Chiral Rabi model with a Stark term and a Kerr term: lowest level of a sector

A doublet (σz = ±1, σ₊ = σ₋† = |↑⟩⟨↓|) couples to untruncated oscillators a and b. In units of a's quantum,
H = a†a + b†b + 0.1σz − 0.5σz a†a + 0.02a†²a² + 1.5(aσ₊ + a†σ₋) + 1.5(b†σ₊ + bσ₋).
Enclose the lowest energy E among the states that H connects to |0,1,↓⟩ (no quanta in a, one in b).

Bounds are rounded outwards (lower ones down, upper ones up). Gaps, misses and percentage errors come from the printed numbers.

aσ₊ annihilates |0,1,↓⟩, and b†σ₊ and a†σ₋ alternately generate |0,1,↓⟩, |0,2,↑⟩, |1,2,↓⟩, |1,3,↑⟩, |2,3,↓⟩, …. In this chain d(n) = ⟨n|H|n⟩ and β(n) = ⟨n−1|H|n⟩², counting sites from 0.
|j,j+1,↓⟩: d(2j) = j + (j+1) − 0.1 + 0.5j + 0.02j(j−1) = 0.02j² + 2.48j + 0.9, β(2j) = 2.25j.
|j,j+2,↑⟩: d(2j+1) = j + (j+2) + 0.1 − 0.5j + 0.02j(j−1) = 0.02j² + 1.48j + 2.1, β(2j+1) = 2.25(j+2).
Thus d = 0.9, 2.1, 3.4, 3.6, 5.94, 5.14, 8.52, 6.72, … and β = 0, 4.5, 2.25, 6.75, 4.5, 9, 6.75, 11.25, ….

For any weight q > 0, a link can lower the energy by at most qψ(n)² + (β/q)ψ(n−1)², by a completed square. So H ≥ diag R, with R(n) = d(n) − q(n) − β(n+1)/q(n+1) and q(0) = 0. The weights q(2j) = 2.5j and q(2j+1) = 1.2(j+2) give
R(2j) = 0.02j² + 2.48j + 0.9 − 2.5j − 1.875 = 0.02j² − 0.02j − 0.975,
R(2j+1) = 0.02j² + 1.48j + 2.1 − 1.2(j+2) − 0.9 = 0.02j² + 0.28j − 1.2.
So R = −0.975, −1.2, −0.975, −0.9, −0.935, … and E ≥ R(1) = −1.2.

Now keep sites 0 to 7 exact. For the tail, q(2j) = 2.5j and q(2j+1) = 1.25(j+2) give
R(2j) = 0.02j² + 2.48j + 0.9 − 2.5j − 1.8 = 0.02j² − 0.02j − 0.9,
R(2j+1) = 0.02j² + 1.48j + 2.1 − 1.25(j+2) − 0.9 = 0.02j² + 0.23j − 1.3.
Beyond site 7, R(n) ≥ R(8) = −0.66 ≥ x = −1.051, so there the pivots of H − x, eliminated inwards by p(n) = d(n) − x − β(n+1)/p(n+1), are at least q(n). From q(8) = 10, rounding down:
p(7): 7.771 − 9/10 → 6.871
p(6): 9.571 − 11.25/6.871 → 7.933
p(5): 6.191 − 6.75/7.933 → 5.34
p(4): 6.991 − 9/5.34 → 5.305
p(3): 4.651 − 4.5/5.305 → 3.802
p(2): 4.451 − 6.75/3.802 → 2.675
p(1): 3.151 − 2.25/2.675 → 2.309
p(0): 1.951 − 4.5/2.309 → 0.002
All are positive, so E ≥ −1.051. The state ψ = (50, −46, 26, −18, 7, −4, 1, −1) has Σψ² = 5683 and Σdψ² = 2250 + 4443.6 + 2298.4 + 1166.4 + 291.06 + 82.24 + 8.52 + 6.72 = 10546.94, and the links subtract 2(2300√4.5 + 1196√2.25 + 468√6.75 + 126√4.5 + 28√9 + 4√6.75 + 1√11.25) ≥ 16507.9, so ⟨H⟩ ≤ (10546.94 − 16507.9)/5683 ≤ −1.048.

The coupling lowers the level by S = d(0) − E ≈ 1.95. Each row is a separate certificate, whose pivots keep more digits than the worked ones.
last site kept | lower (pivots) | upper (chain cut there) | gap/S | time
1 | −1.08 | −0.70 | 0.19 | 4 ms
2 | −1.06 | −0.90 | 0.082 | 4 ms
4 | −1.051 | −1.039 | 0.0062 | 4 ms
6 | −1.04968 | −1.04923 | 2.3e-4 | 4 ms
9 | −1.04961826 | −1.04961741 | 4.4e-7 | 5 ms
11 | −1.0496181986 | −1.0496181903 | 4.3e-9 | 4 ms

The bound −1.2 misses by 7.7% of S, of which 97.5% is ⟨R⟩ − R(1) and 2.5% the dropped squares. Uncertified, ⟨a†a⟩ ≈ 0.197, ⟨b†b⟩ ≈ 1.63 and ⟨σz⟩ ≈ −0.138.

Second-order perturbation theory about site 0 gives 0.9 − 4.5/1.2 ≈ −2.850, which is too low by 92% of S. Fourth order adds (4.5/1.2²)(4.5/1.2 − 2.25/2.5) ≈ 8.906, and the sum, 6.056, is too high by 364% of S.

With the couplings scaled by λ, new round weights, and the miss and S taken from each row's upper bound:
λ | bound from the least R | E | its miss/S
0.25 | 0.6750 | [0.6921, 0.6922] | 8.3%
0.5 | 0.1500 | [0.2236, 0.2237] | 11%
1.5 | −2.925 | [−2.686, −2.685] | 6.7%
2 | −4.880 | [−4.746, −4.745] | 2.4%
3 | −12.60 | [−10.27, −10.26] | 21%